The minimal polynomial of the Ising model in a tilted field on a single bond

Each site has a spin ½ with Pauli matrices X, Y, Z, and a string is a product of these. Without writing a matrix, find the lowest eigenvalue E₀ of
  (a) H = Z₁Z₂ − 4X₁ − 4X₂ − 2Z₁ − 2Z₂
  (b) H = 3Z₁Z₂ − X₁ − X₂ − Z₁ − Z₂
  (c) H = −2Z₁Z₂ − 5X₁ − 5X₂ − Z₁ − Z₂

Bounds are rounded outwards (lower ones down, upper ones up). Percentages come from the rounded numbers as printed, and are rounded up.

(a) In H², only commuting pairs leave cross terms:
  2(Z₁Z₂)(−2Z₁) = −4Z₂
  2(Z₁Z₂)(−2Z₂) = −4Z₁
  2(−4X₁)(−4X₂) = 32X₁X₂
  2(−4X₁)(−2Z₂) = 16X₁Z₂
  2(−4X₂)(−2Z₁) = 16Z₁X₂
  2(−2Z₁)(−2Z₂) = 8Z₁Z₂
Multiplying on,
  H² = 41 − 4Z₂ − 4Z₁ + 32X₁X₂ + 16X₁Z₂ + 16Z₁X₂ + 8Z₁Z₂
  H³ = 24 + 57Z₁Z₂ − 324X₁ − 324X₂ − 166Z₁ − 166Z₂ + 16X₁Z₂ + 16Z₁X₂ − 32Y₁Y₂
  H⁴ = 3313 − 392Z₂ − 392Z₁ + 2624X₁X₂ + 1312X₁Z₂ + 1312Z₁X₂ + 688Z₁Z₂ − 128X₁ − 128X₂

Try H⁴ = a + bH + cH² + dH³. Four of the coefficients require
  X₁X₂: 32c = 2624
  Y₁Y₂: −32d = 0
  X₁: −4b − 324d = −128
  constant: a + 41c + 24d = 3313
The only solution is a = −49, b = 32, c = 82, d = 0, and it fits every string. No lower degree works, so the eigenvalues are exactly the roots of x⁴ − 82x² − 32x + 49 = (x + 1)(x³ − x² − 81x + 49). At x = −8.82 − u, x³ − x² − 81x + 49 is −(u³ + 27.46u² + 170.0172u + 0.501…), which has no zero for u ≥ 0, and at x = −8.81 it has the other sign, about 1.20. The factor x + 1 vanishes at −1. So the lowest root lies between −8.82 and −8.81.

For comparison, take the state (unnormalized, with Z = 1 on ↑):
  7|↑↑⟩ + 5|↑↓⟩ + 5|↓↑⟩ + 3|↓↓⟩ on sites 1 and 2, with ⟨X₁⟩ = ⟨X₂⟩ = 25/27, ⟨Z₁⟩ = ⟨Z₂⟩ = 10/27, ⟨Z₁Z₂⟩ = 2/27
This gives ⟨H⟩ = 2/27 − 4·(25/27) − 4·(25/27) − 2·(10/27) − 2·(10/27) = −238/27 ≤ −8.8148. So −8.82 ≤ E₀ ≤ −8.8148, and that state misses at most 0.059% of E₀.

(b) The cross terms are
  2(3Z₁Z₂)(−Z₁) = −6Z₂
  2(3Z₁Z₂)(−Z₂) = −6Z₁
  2(−X₁)(−X₂) = 2X₁X₂
  2(−X₁)(−Z₂) = 2X₁Z₂
  2(−X₂)(−Z₁) = 2Z₁X₂
  2(−Z₁)(−Z₂) = 2Z₁Z₂
Multiplying on,
  H² = 13 − 6Z₂ − 6Z₁ + 2X₁X₂ + 2X₁Z₂ + 2Z₁X₂ + 2Z₁Z₂
  H³ = 18 + 51Z₁Z₂ − 17X₁ − 17X₂ − 35Z₁ − 35Z₂ + 6X₁Z₂ + 6Z₁X₂ − 6Y₁Y₂
  H⁴ = 257 − 180Z₂ − 180Z₁ + 52X₁X₂ + 52X₁Z₂ + 52Z₁X₂ + 124Z₁Z₂ − 24X₁ − 24X₂

Try H⁴ = a + bH + cH² + dH³. Four of the coefficients require
  X₁X₂: 2c = 52
  Y₁Y₂: −6d = 0
  X₁: −b − 17d = −24
  constant: a + 13c + 18d = 257
The only solution is a = −81, b = 24, c = 26, d = 0, which fits every string and gives x⁴ − 26x² − 24x + 81 = (x + 3)(x³ − 3x² − 17x + 27). At x = −3.67 − u, x³ − 3x² − 17x + 27 is −(u³ + 14.01u² + 45.4267u + 0.447…), and at x = −3.66 it is about 0.0053. The factor x + 3 vanishes at −3. So the lowest root lies between −3.67 and −3.66.

For comparison, take the state:
  2|↑↑⟩ + 5|↑↓⟩ + 5|↓↑⟩ + |↓↓⟩ on sites 1 and 2, with ⟨X₁⟩ = ⟨X₂⟩ = 6/11, ⟨Z₁⟩ = ⟨Z₂⟩ = 3/55, ⟨Z₁Z₂⟩ = −9/11
This gives ⟨H⟩ = 3·(−9/11) − 6/11 − 6/11 − 3/55 − 3/55 = −201/55 ≤ −3.6545. So −3.67 ≤ E₀ ≤ −3.66, and that state misses at most 0.43% of E₀.

(c) The cross terms are
  2(−2Z₁Z₂)(−Z₁) = 4Z₂
  2(−2Z₁Z₂)(−Z₂) = 4Z₁
  2(−5X₁)(−5X₂) = 50X₁X₂
  2(−5X₁)(−Z₂) = 10X₁Z₂
  2(−5X₂)(−Z₁) = 10Z₁X₂
  2(−Z₁)(−Z₂) = 2Z₁Z₂
Multiplying on,
  H² = 56 + 4Z₂ + 4Z₁ + 50X₁X₂ + 10X₁Z₂ + 10Z₁X₂ + 2Z₁Z₂
  H³ = −12 − 120Z₁Z₂ − 540X₁ − 540X₂ − 116Z₁ − 116Z₂ − 20X₁Z₂ − 20Z₁X₂ + 100Y₁Y₂
  H⁴ = 5872 + 464Z₂ + 464Z₁ + 5600X₁X₂ + 1120X₁Z₂ + 1120Z₁X₂ + 256Z₁Z₂ + 80X₁ + 80X₂

Try H⁴ = a + bH + cH² + dH³. Four of the coefficients require
  X₁X₂: 50c = 5600
  Y₁Y₂: 100d = 0
  X₁: −5b − 540d = 80
  constant: a + 56c − 12d = 5872
The only solution is a = −400, b = −16, c = 112, d = 0, which fits every string and gives x⁴ − 112x² + 16x + 400 = (x − 2)(x³ + 2x² − 108x − 200). At x = −10.49 − u, x³ + 2x² − 108x − 200 is −(u³ + 29.47u² + 180.1603u + 1.32…), and at x = −10.48 it is about 0.48. The factor x − 2 vanishes at 2. So the lowest root lies between −10.49 and −10.48.

For comparison, take the state:
  3|↑↑⟩ + 2|↑↓⟩ + 2|↓↑⟩ + 2|↓↓⟩ on sites 1 and 2, with ⟨X₁⟩ = ⟨X₂⟩ = 20/21, ⟨Z₁⟩ = ⟨Z₂⟩ = ⟨Z₁Z₂⟩ = 5/21
This gives ⟨H⟩ = −2·(5/21) − 5·(20/21) − 5·(20/21) − 5/21 − 5/21 = −220/21 ≤ −10.4761. So −10.49 ≤ E₀ ≤ −10.48, and that state misses at most 0.14% of E₀.